Concavity in a coupling for Rydberg atoms with blockade on a triangle with three tails

The bonds ⟨ij⟩ are 1–2, 1–3, 1–4, 2–3, 2–5, 3–6. Each atom is 0 or 1 (excited, at energy δ), and bonded atoms are never both excited. Each allowed flip has amplitude −g. Bound the lowest eigenvalue E(δ) over the whole range given, and at its midpoint the ground-state mean O of dH/dδ, which is the number of excited sites.
  (a) g = 1; −4 ≤ δ ≤ −2
  (b) g = 1; −2 ≤ δ ≤ 0
  (c) g = 1; −9 ≤ δ ≤ −3

Bounds are rounded outwards (lower ones down, upper ones up). Percentages come from the rounded numbers as printed.

(a) No off-diagonal element is positive, so by Perron–Frobenius some ground state is nonnegative and has every symmetry. Up to the site permutations (1 2 3)(4 5 6) and (1 2)(4 5), the amplitudes (with their weights) are ψ₁ on 000000 (1), ψ₂ on 100000 (3), ψ₃ on 000100 (3), ψ₄ on 100010 (6), ψ₅ on 000110 (3), ψ₆ on 100011 (3), ψ₇ on 000111 (1). The weight w counts the configurations that share an amplitude. H is symmetric for the squared norm Σ wψ², and ⟨H⟩ = Σ wψ(Hψ)/Σ wψ². On the amplitudes, H acts as
  (Hψ)₁ = −3ψ₂ − 3ψ₃
  (Hψ)₂ = −ψ₁ + δψ₂ − 2ψ₄
  (Hψ)₃ = −ψ₁ + δψ₃ − 2ψ₄ − 2ψ₅
  (Hψ)₄ = −ψ₂ − ψ₃ + 2δψ₄ − ψ₆
  (Hψ)₅ = −2ψ₃ + 2δψ₅ − ψ₆ − ψ₇
  (Hψ)₆ = −2ψ₄ − ψ₅ + 3δψ₆
  (Hψ)₇ = −3ψ₅ + 3δψ₇

For any positive ψ, the lowest level is a weighted average of the entry-by-entry ratios Hψ/ψ, as the overlap of ψ with that nonnegative ground state shows. So the least ratio is a lower bound (Barta). Barta's bound at the two ends:
  at δ = −4, ψ = (2, 2, 6, 8, 18, 31, 49) gives Hψ = (−24, −26, −78, −103, −236, −406, −642) and E ≥ −118/9 ≥ −13.12
  at δ = −2, ψ = (9, 6, 15, 13, 26, 28, 42) gives Hψ = (−63, −47, −117, −101, −204, −220, −330) and E ≥ −55/7 ≥ −7.86
A minimum of linear functions is concave, so in between E lies above the chord through these bounds: E ≥ −2.6 + 2.63δ.

The trial state (1, 1, 3, 3, 7, 9, 15) gives
  E ≤ [−12 − 21 − 189 − 234 − 630 − 351 − 315 + (3 + 27 + 108 + 294 + 729 + 675)δ]/(1 + 3 + 27 + 54 + 147 + 243 + 225) = (−1752 + 1836δ)/700,
so −10.490 ≤ E(−3) ≤ −10.37. The midpoint's ground state is a trial state at both ends, so E(midpoint ± s) ≤ E(midpoint) ± sO. Thus (−7.86 + 10.37) ≤ O ≤ (−10.37 + 13.12), or 2.510 ≤ O ≤ 2.750. Numerically (uncertified) E(−3) ≈ −10.374 and O ≈ 2.645, so the range is 9.1% of |O|.

(b) Now
  (Hψ)₁ = −3ψ₂ − 3ψ₃
  (Hψ)₂ = −ψ₁ + δψ₂ − 2ψ₄
  (Hψ)₃ = −ψ₁ + δψ₃ − 2ψ₄ − 2ψ₅
  (Hψ)₄ = −ψ₂ − ψ₃ + 2δψ₄ − ψ₆
  (Hψ)₅ = −2ψ₃ + 2δψ₅ − ψ₆ − ψ₇
  (Hψ)₆ = −2ψ₄ − ψ₅ + 3δψ₆
  (Hψ)₇ = −3ψ₅ + 3δψ₇

Barta's bound at the two ends:
  at δ = −2, ψ = (9, 6, 15, 13, 26, 28, 42) gives Hψ = (−63, −47, −117, −101, −204, −220, −330) and E ≥ −55/7 ≥ −7.86
  at δ = 0, ψ = (46, 22, 38, 20, 30, 18, 23) gives Hψ = (−180, −86, −146, −78, −117, −70, −90) and E ≥ −90/23 ≥ −3.92
The chord gives E ≥ −3.92 + 1.97δ.

The trial state (7, 4, 9, 6, 11, 9, 13) gives
  E ≤ [−273 − 228 − 1107 − 792 − 1320 − 621 − 429 + (48 + 243 + 432 + 726 + 729 + 507)δ]/(49 + 48 + 243 + 216 + 363 + 243 + 169) = (−4770 + 2685δ)/1331,
so −5.890 ≤ E(−1) ≤ −5.6. The ends then give (−3.92 + 5.6) ≤ O ≤ (−5.6 + 7.86), or 1.680 ≤ O ≤ 2.260. Numerically E(−1) ≈ −5.602 and O ≈ 2.004, so the range is 29% of |O|.

(c) Now
  (Hψ)₁ = −3ψ₂ − 3ψ₃
  (Hψ)₂ = −ψ₁ + δψ₂ − 2ψ₄
  (Hψ)₃ = −ψ₁ + δψ₃ − 2ψ₄ − 2ψ₅
  (Hψ)₄ = −ψ₂ − ψ₃ + 2δψ₄ − ψ₆
  (Hψ)₅ = −2ψ₃ + 2δψ₅ − ψ₆ − ψ₇
  (Hψ)₆ = −2ψ₄ − ψ₅ + 3δψ₆
  (Hψ)₇ = −3ψ₅ + 3δψ₇

Barta's bound at the two ends:
  at δ = −9, ψ = (1, 1, 2, 4, 10, 34, 57) gives Hψ = (−9, −18, −47, −109, −275, −936, −1569) and E ≥ −468/17 ≥ −27.53
  at δ = −3, ψ = (5, 4, 11, 12, 26, 36, 56) gives Hψ = (−45, −41, −114, −123, −270, −374, −582) and E ≥ −291/28 ≥ −10.40
The chord gives E ≥ −1.835 + 2.855δ.

The trial state (0, 0, 1, 1, 3, 7, 12) gives
  E ≤ [−24 − 48 − 189 − 105 − 108 + (3 + 12 + 54 + 441 + 432)δ]/(3 + 6 + 27 + 147 + 144) = (−474 + 942δ)/327,
so −18.965 ≤ E(−6) ≤ −18.73. The ends then give (−10.4 + 18.73)/3 ≤ O ≤ (−18.73 + 27.53)/3, or 2.776 ≤ O ≤ 2.934. Numerically E(−6) ≈ −18.757 and O ≈ 2.883, so the range is 5.5% of |O|.